The 6fσ level of NH⁷⁺ at R = 10 bohr

An electron in ℝ³ has H = −½Δ − 7/r_A − 1/r_B in atomic units, with A and B fixed 10 apart. In ξ = (r_A+r_B)/10 and η = (r_B−r_A)/10, 6fσ has axial angular momentum m = 0, 2 nodes in ξ and 3 nodes in η. We enclose the 6fσ eigenvalue E.

Bounds are rounded outwards (lower ones down, upper ones up). Gaps and percentages come from the printed numbers, unless stated otherwise.

At R = 0 the level is the 6f state of charge 8, at −8/9. 3sσ, 4pσ, 5dσ and 6fσ never cross, so at large R they end at −49/18 (n = 3 on A), −49/32 (n = 4 on A), −49/50 (n = 5 on A) and −49/72 (n = 6 on A), 6fσ with parabolic numbers n₁ = 2, n₂ = 3. The multipole series −49/72 − 1/R − 9/(7R²) + 522/(49R³) estimates −0.782760, without proof.

With E = −(1/50)p², 2r_Ar_B(H−E) splits into
X = −∂(ξ²−1)∂ + p²(ξ²−1) − 80ξ on ξ > 1 and Y = −∂(1−η²)∂ + p²(1−η²) − 60η on |η| < 1.
Let α be X's third eigenvalue, and β Y's fourth. Both grow with p, and they cancel at the p of 6fσ. So any p and λ with α ≥ λ ≥ −β prove E ≥ −(1/50)p², and the reverse inequalities prove the reverse.

For a lower bound take p = 6.4 and λ = −35.5, and put ν = 80/2p = 25/4 and x = 12.8(ξ−1). Expand in Laguerre functions, f = e^(−x/2) Σ cₖLₖ(x). X is the diagonal 25.6(k+1/2) − ν(ν−1) − 80, plus D†D with D = x d/dx + x/2 − 21/4. D†D is a sum of squares that link neighbouring k. Dropping the squares that reach k ≥ 4 can only lower X + 35.5. It leaves a diagonal tail ≥ 37.8 and this form, exact in the proof and rounded here:
−64.51c₀² − 38.91c₁² − 13.31c₂² + 12.29c₃² + (5.25c₀ + c₁)² + (4.25c₁ + 2c₂)² + (3.25c₂ + 3c₃)².
Gaussian elimination, here and below on the exact form, gives the pivots −37.0 (c₀), −19.1 (c₁), 5.03 (c₂), 2.40 (c₃). Each negative one counts an eigenvalue under λ, and with 2 negative pivots, α ≥ −35.5.

On series Σ (2l+1)uₗPₗ(η) of Legendre polynomials, Y − 35.5 has the form Σ [(2l+1)(l²+l−95.5)uₗ² + 60(l+1)(uₗ−uₗ₊₁)² + 40.96(l+1)(l+2)(uₗ−uₗ₊₂)²/(2l+3)]. Dropping the squares that reach l ≥ 11 leaves a tail ≥ 36.5 and this symmetric 11×11 band matrix:
l | diagonal | to l+1 | to l+2 | pivot
0 | −8.193 | −60 | −27.31 | −8.19
1 | −51.35 | −120 | −49.15 | 388
2 | −49.98 | −180 | −70.22 | 24.6
3 | −24.33 | −240 | −91.02 | −1206
4 | 42.43 | −300 | −111.7 | 278
5 | 162.9 | −360 | −132.3 | −46.2
6 | 349.1 | −420 | −152.9 | 4853
7 | 613.3 | −480 | −173.5 | 828
8 | 967.4 | −540 | −194.0 | 716
9 | 1209 | −600 | – | 610
10 | 1099 | – | – | 69.2
With 3 negative pivots, β ≥ 35.5 and E ≥ −(1/50)(6.4)² ≥ −0.820.

For an upper bound keep every square, but set the coefficients with k ≥ 4 or l ≥ 11 to zero, which can only raise α and β. At p = 6.2, λ = −37 and ν = 200/31, X + 37 gives
−65.77c₀² − 40.97c₁² − 16.17c₂² + 8.628c₃² + (5.452c₀ + c₁)² + (4.452c₁ + 2c₂)² + (3.452c₂ + 3c₃)² + (2.452c₃)²,
with pivots −36.1 (c₀), −19.3 (c₁), 3.84 (c₂), −4.27 (c₃), so α < −37. Y − 37 gives Σ [(2l+1)(l²+l−97)uₗ² + 60(l+1)(uₗ−uₗ₊₁)² + 38.44(l+1)(l+2)(uₗ−uₗ₊₂)²/(2l+3)]:
l | diagonal | to l+1 | to l+2 | pivot
0 | −11.37 | −60 | −25.63 | −11.4
1 | −58.87 | −120 | −46.13 | 258
2 | −63.48 | −180 | −65.90 | −6.63
3 | −43.45 | −240 | −85.42 | 4689
4 | 17.73 | −300 | −104.8 | 179
5 | 132.6 | −360 | −124.2 | −284
6 | 313.3 | −420 | −143.5 | 1203
7 | 572.0 | −480 | −162.8 | 595
8 | 920.6 | −540 | −182.1 | 479
9 | 1371 | −600 | – | 368
10 | 1936 | – | – | −135
With 4 negative pivots, β < 37 and E < −0.768.

Keeping N Laguerre and L Legendre terms, and tuning p, gives these bounds on E. The spreads are the distances between the two bounds on α, and on β, at the true p.
N | L | α spread | β spread | lower | upper | gap/(−E) | time
0 | 0 | – | – | −3.59 | none | – | 5 ms
4 | 5 | 0.9 | 80 | −1.71 | −0.50 | 155% | 9 ms
4 | 7 | 0.9 | 42 | −1.28 | −0.63 | 83% | 8 ms
4 | 9 | 0.9 | 12 | −0.904 | −0.735 | 22% | 10 ms
4 | 11 | 0.9 | 3 | −0.812 | −0.774 | 4.9% | 8 ms
5 | 13 | 0.009 | 0.1 | −0.7839 | −0.7825 | 0.18% | 10 ms
5 | 15 | 0.009 | 0.002 | −0.78281 | −0.78268 | 0.017% | 10 ms
6 | 17 | 5×10⁻⁶ | 1×10⁻⁵ | −0.78271550 | −0.78271530 | 2.6×10⁻⁵% | 10 ms
8 | 19 | 2×10⁻¹¹ | 5×10⁻⁸ | −0.78271533338 | −0.78271533287 | 6.5×10⁻⁸% | 9 ms
The first row, with no squares, solves 10p + 40/p − 1600/p² = 128. With long cuts but one whole group of squares omitted, the bound is −1.84 without 60(1−η) (135% too low), −1.34 without p²(1−η²) (71% too low) and −0.916 without D†D (17% too low). The estimate −0.782760 was 0.0057% too low.

Uncertified, the eigenfunctions of X and Y for 6fσ have ⟨ξ⟩ = 1.457, ⟨ξ²⟩ = 2.263, ⟨η⟩ = 0.442 and ⟨η²⟩ = 0.317. So ⟨1/r_A⟩ = (1/5)(1.457 + 0.442)/(2.263 − 0.317) = 0.195, ⟨1/r_B⟩ = (1/5)(1.457 − 0.442)/(2.263 − 0.317) = 0.104. Their unrounded values give ⟨−½Δ⟩ = 0.687 and, by the virial theorem, dE/dR = 0.0096.

Changing the number of η nodes from 3, cuts that reach a gap of 0.01% before rounding give:
level | ξ, η nodes | p | N | L | E
3sσ | 2, 0 | 12 | 4 | 13 | [−2.8109, −2.8106]
4pσ | 2, 1 | 9.0 | 4 | 14 | [−1.6220, −1.6218]
5dσ | 2, 2 | 7.3 | 5 | 15 | [−1.0751, −1.0750]
6fσ | 2, 3 | 6.3 | 6 | 15 | [−0.78274, −0.78271]
7gσ | 2, 4 | 5.5 | 6 | 15 | [−0.61305, −0.61301]